Heat-bath dynamics of the Widom–Rowlinson chain

Each site of an infinite chain has a spin +, 0 or −. There may be no bond +− or −+. A configuration's weight has a factor 1/2 for each spin 0 and 2 for each spin +. At rate 1 each site is redrawn given all the others. Bound the generator's gap Δ in equilibrium.

All bounds are rounded outwards (lower ones down, upper ones up). The percentage width comes from the printed bounds.

Minus the generator is H = Σhᵢ, with projectors hᵢ = 1 − (conditional average over site i). In each context, with a dot for that site, the odds of +:0:− are
4:1:0 in +·+ +·0 0·+
4:1:2 in 0·0
0:1:2 in 0·− −·0 −·−
Elsewhere its value is forced.
The moves connect all fillings of 2 or more sites, so only constants are invariant.

Path coupling gives Δ ≥ κ if a one-site difference between two copies always heals faster, by κ, than it spreads. The same update rule extends to forbidden configurations, so the copies may pass through those. The difference heals at rate 1, and spreads at the total variation by which it shifts a neighbour's law. When the site beyond is +, 0, −, that is:
difference | either side | worst total
+/0 | 0, 2/7, 2/3 | 4/3
+/− | 4/5, 4/5, 2/3 | 8/5
0/− | 4/5, 4/7, 0 | 8/5
So κ = 1 − 8/5 = −3/5, which fails.

On 2 free sites (in parentheses) between fixed ones, the slowest blocks of H are
+(+0,00,0−)− (and 1 more with this spectrum): [[3,−3,0], [−12,22,−10], [0,−5,5]]/15, characteristic polynomial x(15x² − 30x + 7), eigenvalues 0, (15 − 2√30)/15, (15 + 2√30)/15
0(++,+0,0+,00,0−,−0,−−)0: [[42,−21,−21,0,0,0,0], [−84,129,0,−15,0,−30,0], [−84,0,129,−15,−30,0,0], [0,−60,−60,180,−30,−30,0], [0,0,−60,−15,145,0,−70], [0,−60,0,−15,0,145,−70], [0,0,0,0,−35,−35,70]]/105, characteristic polynomial x(x − 2)²(105x² − 146x + 33)(105x² − 274x + 161), eigenvalues 0, 0.284, 0.894, 1.11, 1.72, …
0(+0,00,0−,−0,−−)− (and 1 more with this spectrum): [[9,−3,0,−6,0], [−12,32,−14,−6,0], [0,−7,21,0,−14], [−12,−3,0,29,−14], [0,0,−7,−7,14]]/21, characteristic polynomial x(x − 1)(x − 2)(21x² − 42x + 13), eigenvalues 0, (21 − 2√42)/21, 1, (21 + 2√42)/21, 2

A short certificate, checked exactly, is M = 0.23{h₁,h₂} + 0.55{h₂,h₃} + 0.22{h₃,h₄} + 0.5{h₁,h₃} + 0.5{h₂,h₄} + {h₁,h₄} + ΣᵢΣ_P aᵢ(P) Pᵢ ≥ 0, where h = ΣP, with one projector P for each context:
context | a₁, a₂, a₃, a₄ | 1 − Σa
+·+ | 0.07, 0.4, 0.4, 0.09 | 0.04
+·0 | 0.11, 0.5, 0.35, 0 | 0.04
0·+ | 0.05, 0.33, 0.5, 0.08 | 0.04
0·0 | 0.13, 0.35, 0.35, 0.13 | 0.04
0·− | 0, 0.3, 0.45, 0.21 | 0.04
−·0 | 0.22, 0.47, 0.27, 0 | 0.04
−·− | 0.06, 0.42, 0.4, 0.08 | 0.04
The anticommutators have total weight 1 at each distance up to 3, as in H², and farther terms commute and have products ≥ 0. So the translates of M add up to at most H² − 0.04H, and Δ ≥ 0.04.

The transfer matrix on +, 0, − is [[4,1,0], [4,1,2], [0,1,2]]/2. From 2x³ − 7x² + 4x + 2 = 0 its top eigenvalue is 2.571, with left vector (1, 0.2853, 0.1817) and right (1, 1.141, 0.3633). Unrounded, these give P(++) = 0.559, P(+0) = 0.160, P(0+) = 0.160, P(00) = 0.0455, P(0−) = 0.0290, P(−0) = 0.0290, P(−−) = 0.0184, which add up to 1 before rounding.

Upper bounds. A test function Σₓe^(ikx)uₓ gives Δ ≤ f/S, its Dirichlet form over its variance, per site. Below, [w] is 1 where the string w occurs and 0 elsewhere. For u = [−] at k = 0, f sums probability × rate × |change|² over one direction of each move that contributes: 0(−→+)0 0.017706 × 4/7 × 1; 0(−→0)0 0.017706 × 1/7 × 1; 0(−→0)− 0.011273 × 1/3 × 1; −(−→0) 0.018450 × 1/3 × 1. S is the Fourier sum of the covariances at all distances, and both come from unrounded values. The best few distinct bounds from each length of string, with k the best multiple of π/2 or π/3 for each u:
u | mean | covariance at distance 0, 1, … | k | S | f | Δ ≤
spin | 0.671 | 0.316, 0.127, 0.0645 | 0 | 0.8181 | 0.1946 | 0.238
[+] | 0.719 | 0.202, 0.0427, 0.0273 | 0 | 0.391 | 0.152 | 0.389
[−] | 0.0474 | 0.0452, 0.0162, 0.00852 | 0 | 0.1103 | 0.02255 | 0.205
[+] − [0] | 0.485 | 0.718, 0.0507, 0.0606 | 0 | 1.039 | 0.5893 | 0.568
[0−] | 0.0290 | 0.0281, −0.000840, 0.00135 | 0 | 0.03096 | 0.01504 | 0.486
[−−] | 0.0184 | 0.0181, 0.00684, 0.00245 | 0 | 0.04163 | 0.01708 | 0.411
[0−−] | 0.0113 | 0.0111, −0.000127, −0.000127 | 0 | 0.01132 | 0.005847 | 0.517
[−−−] | 0.00718 | 0.00713, 0.00274, 0.00103 | 0 | 0.016165 | 0.011624 | 0.720
Optimizing u on 2, 3, 4, 5, 6 sites (4, 10, 24, 58, 140 parameters, 0.1 s) gives Δ ≤ 0.171, 0.147, 0.144, 0.143, 0.142 at k = 0.

Lower bounds. Let εₘ be the least nonzero level of m consecutive terms with the worst fixed boundary. Terms more than 1 apart commute, so their products are ≥ 0, and ‖h‖ ≤ 1. Squaring the block and adding its translates, as Knabe did, then gives Δ ≥ (mεₘ − 1)/(m − 1), which no length below makes positive. Gosset and Mozgunov's weights j(m + 1 − j) on the terms give (28/27)(ε₆ − 3/28) at m = 6. More flexibly, a semidefinite program makes Σᵢⱼhᵢhⱼ/(m − |i − j|) − γΣhᵢ/m + Y⊗1 − 1⊗Y ≥ 0 on the block, where Y acts on the excited states of m − 1 terms, within each class of strings that they connect. Over all translates Y cancels and only distant products are missing, so H² ≥ γH and Δ ≥ γ.
m | largest matrix | εₘ ≥ | that boundary | Gosset–Mozgunov | unknowns in Y | γ | seconds
2 | 7 | 0.2697 | +…− | none | 9 | fails (≈ −0.44) | 0.02
3 | 17 | 0.2010 | 0…− | none | 79 | 0.0289 | 0.05
4 | 41 | 0.1661 | 0…− | none | 528 | 0.0939 | 0.2
5 | 99 | 0.1437 | −…− | 0.000921 | 3244 | 0.118 | 6
6 | 239 | 0.1271 | −…− | 0.0206 | – | not run | 0.1

What mattered at m = 4. Each version of that inequality is limited by a worst block state (uncertified), whose products at distance 0, 1, … add up to about the best γ, in units of its energy. With Y = 0 it has 15, 35, 35, 15% of its energy on successive terms (averaged over degenerate states), whereas Y forces equal shares.
version | % of its energy in the leading contexts | products by distance | γ
Y = 0 | 0·0: 45, −·−: 11, 0·−: 10, −·0: 10, the rest: 24 | 1.000, −1.148, 0.062, 0.001 | none
no products beyond distance 1 | 0·0: 41, 0·−: 13, −·0: 13, +·0: 12, the rest: 21 | 1.000, −1.136 | none
full | 0·0: 46, 0·−: 11, −·0: 11, −·−: 10, the rest: 22 | 1.0000, −0.9859, 0.0721, 0.0077 | 0.0939

So 0.118 ≤ Δ ≤ 0.142, a width of 17% of the upper bound.